Casimir inequalities for the spin-2 Heisenberg sawtooth chain

Each cell n ∈ ℤ has spins aₙ and bₙ of length 2 (ħ = 1), and

H = Σₙ [aₙ·bₙ + bₙ·aₙ₊₁ + 2 aₙ·aₙ₊₁].

Bound the ground-state energy per cell, e, in exact rationals by adding angular momenta.

Bounds and percentage ranges are rounded outwards (lower ends down, upper ends up), but a fraction's decimal after ≈ is rounded to the nearest. The gap and percentages come from the printed bounds.

Averaged over n, let x = ⟨aₙ·bₙ + bₙ·aₙ₊₁⟩/2 and y = ⟨aₙ·aₙ₊₁⟩, so that e = 2x + 2y. A block here is two groups of spins, with one coupling inside each and one between them. The pairs in a group of total length A add up to [A(A + 1) − Σs(s + 1)]/2, and groups of lengths A ≥ B have a scalar product in [−B(A + 1), AB]. A block's lowest level, averaged over its images under the lattice's symmetries, is a linear inequality on the means, and a linear program combines these.

Single bonds give x ≥ −6 and y ≥ −6, so e ≥ −12 − 12 = −24.

Blocks of three spins:
- With a₁ + a₂ of length 0, 1, 2, 3 or 4, 2 b₁·(a₁ + a₂) + 3 a₁·a₂ is at least −18, −21, −21, −16 or −8, so 4x + 3y ≥ −21 (the last optimum had −42).
- a₂·(a₁ + a₃) ≥ −2×(4 + 1), so y ≥ −5 (was −6).
Then e = (1/2)(4x + 3y) + (1/2)y ≥ −21/2 − 5/2 = −13. An optimal point is x = −3/2, y = −5. Such blocks of four, five or six gain nothing in x and y alone.

Bring in the uncoupled p = ⟨aₙ·bₙ₊₁ + bₙ·aₙ₊₂⟩/2 and q = ⟨aₙ·aₙ₊₂⟩, which must cancel in the end:
- With a₁ + b₁ + a₃ of length 0, 1, 2, 3, 4, 5 or 6, 5 a₂·(a₁ + b₁ + a₃) + 2 (a₁·b₁ + a₁·a₃ + b₁·a₃) is at least −18, −31, −42, −46, −48, −48 or −46, so 7x + 10y + 2p + 2q ≥ −48.
- With a₁ + b₁ of length 0, 1, 2, 3 or 4, −3 a₃·(a₁ + b₁) + 2 a₁·b₁ is at least −12, −16, −18, −18 or −16, so 2x − 3p − 3q ≥ −18.
Then e = (2/9)(4x + 3y) + (2/15)(7x + 10y + 2p + 2q) + (4/45)(2x − 3p − 3q) ≥ −14/3 − 32/5 − 8/5 = −38/3 ≈ −12.6667. An optimal point is x = −2, y = −13/3, p = 8/3, q = 2.

Bring in the uncoupled r = ⟨bₙ·bₙ₊₁⟩, which must cancel in the end:
- With a₁ + b₁ + b₂ + a₃ of length 0, 1, 2, 3, 4, 5, 6, 7 or 8, 3 a₂·(a₁ + b₁ + b₂ + a₃) + a₁·b₁ + a₁·b₂ + a₁·a₃ + b₁·b₂ + b₁·a₃ + b₂·a₃ is at least −12, −20, −27, −30, −32, −33, −33, −32 or −30, so 8x + 6y + 2p + q + r ≥ −33.
- Of the 25 choices of length for a₁ + b₁ and b₂ + a₃, −5 (a₁ + b₁)·(b₂ + a₃) + 3 a₁·b₁ + 5 b₂·a₃ is least at (0, 0), (4, 3) and (4, 4), the first giving 0 − 18 − 30 = −48, so 8x − 10p − 5q − 5r ≥ −48.
Then e = (18/115)(7x + 10y + 2p + 2q) + (5/69)(8x + 6y + 2p + q + r) + (12/115)(2x − 3p − 3q) + (1/69)(8x − 10p − 5q − 5r) ≥ −864/115 − 55/23 − 216/115 − 16/23 = −287/23 ≈ −12.4783. An optimal point is x = −33/23, y = −221/46, p = 42/23, q = 74/23, r = 10/23.

All two-group blocks of up to six among seven consecutive spins (ordered a₁, b₁, a₂, …), with 9 unknowns, stay at −287/23. The uncoupled p, q and r were picked with hindsight, by trying subsets of the means in this program's certificate.

From above, take products of blocks in which two groups at full length are coupled to their least total spin. The projection theorem gives the moments, and a bond between blocks has their product. Periods of 1, 2, 3 and 4 cells were searched.
- Single spins, repeated every two cells: point a₁, b₂ up and b₁, a₂ down. Then x = (−2×4 + 2×4)/4 = 0 and y = −4, so e ≤ −8.
- Pairs: nothing lower was found.
- Up to five spins, repeated every four cells: couple a₂ + a₄ (spin 4) with a₃ to total spin 2, pointing down, so that, for example, ⟨a₂·a₃⟩ = −5, ⟨aᶻ₂⟩ = −5/3 and ⟨aᶻ₃⟩ = 4/3; point a₁, b₂, b₃ up and b₁, b₄ down. Then x = (−2×4 − 2×10/3 + 2×8/3 + 2×10/3)/8 = −1/3 and y = (−2×10/3 − 2×5)/4 = −25/6, so e ≤ −9.

Numerically, locally translation-invariant density matrices on 5 spins certify e ≥ −11.087 (0.9 s for the best cluster tried), and a matrix-product state of bond dimension 32 certifies e ≤ −10.725 (2 s). The gap between the rational bounds −287/23 and −9 is 3.48, about 32% of |e| ≈ 10.725. By the numerical bounds, the rational lower bound's own error is 39 to 51% of that gap.

The matrix-product state has x = −1.348, y = −4.015, p = 0.972, q = 2.574 and r = 0.154 (uncertified). Its excess over −287/23 is the sum of each inequality's slack times its multiplier:

inequality | slack | multiplier | product
7x + 10y + 2p + 2q ≥ −48 | 5.506 | 18/115 | 0.862
8x + 6y + 2p + q + r ≥ −33 | 2.798 | 5/69 | 0.203
2x − 3p − 3q ≥ −18 | 4.666 | 12/115 | 0.487
8x − 10p − 5q − 5r ≥ −48 | 13.856 | 1/69 | 0.201

These products, from the rounded means, add up to 1.753.

With coupling J on the y bonds, e = 2x + Jy. Keep to coupled pairs. Other blocks then matter too:
- b₁·(a₁ + a₂) ≥ −2×(4 + 1), so x ≥ −5.
- With a₁ + a₂ of length 0, 1, 2, 3 or 4, 2 b₁·(a₁ + a₂) + a₁·a₂ is at least −6, −11, −15, −16 or −16, so 4x + y ≥ −16.
- With a₁ + a₂ of length 0, 1, 2, 3 or 4, 3 b₁·(a₁ + a₂) + 2 a₁·a₂ is at least −12, −19, −24, −24 or −22, so 3x + y ≥ −12.

J | optimal x, y | e ≥
0 to 1/2 | −5, 4 | −10 + 4J
1/2 to 2/3 | −4, 0 | −8
2/3 to 3/2 | −3, −3 | −6 − 3J
3/2 to 4 | −3/2, −5 | −3 − 5J